Effective mass along ∇y from the ground state's density, in an orthorhombic lattice with space group Pmmm

In the infinite continuum, H = −∇² + (∇²√ρ)/√ρ has ground state √ρ, where

ρ = 1 + 0.25 C₁ + 0.2 C₂ + 0.15 C₃
C₁ = cos y
C₂ = cos x cos y
C₃ = cos y cos z

The coordinates are the phases of the reciprocal basis vectors, in which ∇² = ∂x² + 0.75∂y² + 1.25∂z². For small k along ∇y the lowest band is φ|k|². Bound φ = m/m*, which is also a mean-field condensate's superfluid fraction at this density.

Bounds are rounded outwards (lower ones down, upper ones up). Percentages come from the printed numbers.

For periodic u, the state √ρ exp(iκ(y + u)) has energy κ²J, where J = ⟨ρ|∇(y + u)|²⟩ is a mean over the cell. The best u is exact to order κ², so φ = min J/0.75. Term by term, 0.4 ≤ ρ ≤ 1.6, so φ ≥ 0.4. By Cauchy–Schwarz, any conserved current also gives a lower bound. A uniform one gives φ ≥ 1/⟨1/ρ⟩ ≥ 0.94, and straight streamlines (Leggett) the mean of each line's harmonic mean, φ ≥ 0.95. At fixed y, ρ averages to 1 + 0.25 cos y, so the best u(y) gives the harmonic mean of that, φ ≤ 0.969.

Any u has a residual r = ∇·ρ∇(y + u), and correcting it would lower J by exactly ⟨r (−∇·ρ∇)⁻¹ r⟩. Replacing ρ there by its extremes puts the minimum between J − R/0.4 and J − R/1.6, where R = ⟨r (−∇²)⁻¹ r⟩. These nine waves are needed, with −∇²f = tf:

wave | t | mean square
f₁ = sin y | 0.75 | 1/2
f₂ = cos x sin y | 1.75 | 1/4
f₃ = sin y cos z | 2 | 1/4
f₄ = sin 2y | 3 | 1/2
f₅ = cos x sin 2y | 4 | 1/4
f₆ = sin 2y cos z | 4.25 | 1/4
f₇ = cos x sin 2y cos z | 5.25 | 1/8
f₈ = cos 2x sin 2y | 7 | 1/4
f₉ = sin 2y cos 2z | 8 | 1/4

∇y·∇C₁ = −0.75 f₁, ∇y·∇C₂ = −0.75 f₂ and ∇y·∇C₃ = −0.75 f₃. So u = 0 has r = −0.1875 f₁ − 0.15 f₂ − 0.1125 f₃ and R = 0.1875²×(1/2)/0.75 + 0.15²×(1/4)/1.75 + 0.1125²×(1/4)/2 ≈ 0.02823, giving 0.905 ≤ φ ≤ 0.977, which gains nothing from below. Next vary u in f₁, f₂ and f₃.

−∇·(C₁∇f₁) = (3/4) f₄
−∇·(C₂∇f₁) = (3/4) f₅
−∇·(C₃∇f₁) = (3/4) f₆
−∇·(C₁∇f₂) = (5/4) f₅
−∇·(C₂∇f₂) = (3/8) f₄ + (7/8) f₈
−∇·(C₃∇f₂) = (5/4) f₇
−∇·(C₁∇f₃) = (11/8) f₆
−∇·(C₂∇f₃) = (11/8) f₇
−∇·(C₃∇f₃) = (3/8) f₄ + f₉

With coefficients c₁, c₂ and c₃, J = 0.75 + 0.1875 c₁ + 0.075 c₂ + 0.05625 c₃ + 0.375 c₁² + 0.4375 c₂² + 0.5 c₃². Near its minimum, u = −0.25 f₁ − 0.09 f₂ − 0.06 f₃ has J ≈ 0.72178 and
r = 0.0075 f₂ + 0.0075 f₃ + 0.057 f₄ + 0.065625 f₅ + 0.04875 f₆ + 0.033375 f₇ + 0.01575 f₈ + 0.009 f₉.
Then R ≈ 0.00100 (its largest parts being 54% from f₄, 27% from f₅ and 14% from f₆), so 0.9590 ≤ φ ≤ 0.9616. The best u has the symmetry of ∇y·∇ρ, and all such waves up to a cutoff give:

symmetrized waves in u | J/0.75 ≤ | φ ≥ | φ ≤ | width/(1 − φ) | time
3 with t ≤ 2 | 0.9624 | 0.9591 | 0.9616 | 6.4% | 0.8 ms
7 with t ≤ 4.25 | 0.96108 | 0.96079 | 0.96101 | 0.56% | 0.6 ms
17 with t ≤ 8 | 0.960958 | 0.960921 | 0.960949 | 0.072% | 0.7 ms
38 with t ≤ 14.75 | 0.9609407 | 0.9609383 | 0.9609401 | 0.0046% | 1 ms
84 with t ≤ 26.75 | 0.96093958 | 0.96093946 | 0.96093955 | 0.00023% | 1 ms

So 1.04064818 ≤ m*/m ≤ 1.04064829. Second order in ρ − 1 gives 1 − 0.02823/0.75, which is provably too high, by about 3.6% of 1 − φ. Along ∇x, φ lies in [0.9940, 0.9941], so that direction is lighter. Along ∇z, φ lies in [0.9963, 0.9964], so that direction is lighter.

Changing the modulation gives:

ρ | second order | certified φ
1 + 0.125 C₁ + 0.1 C₂ + 0.075 C₃ | 0.9906 | [0.9905, 0.9906]
1 + 0.2 C₂ + 0.15 C₃ | 0.9936 | [0.9935, 0.9936]
1 + 0.25 C₁ + 0.15 C₃ | 0.9666 | [0.9658, 0.9659]
1 + 0.25 C₁ + 0.2 C₂ | 0.9645 | [0.9634, 0.9635]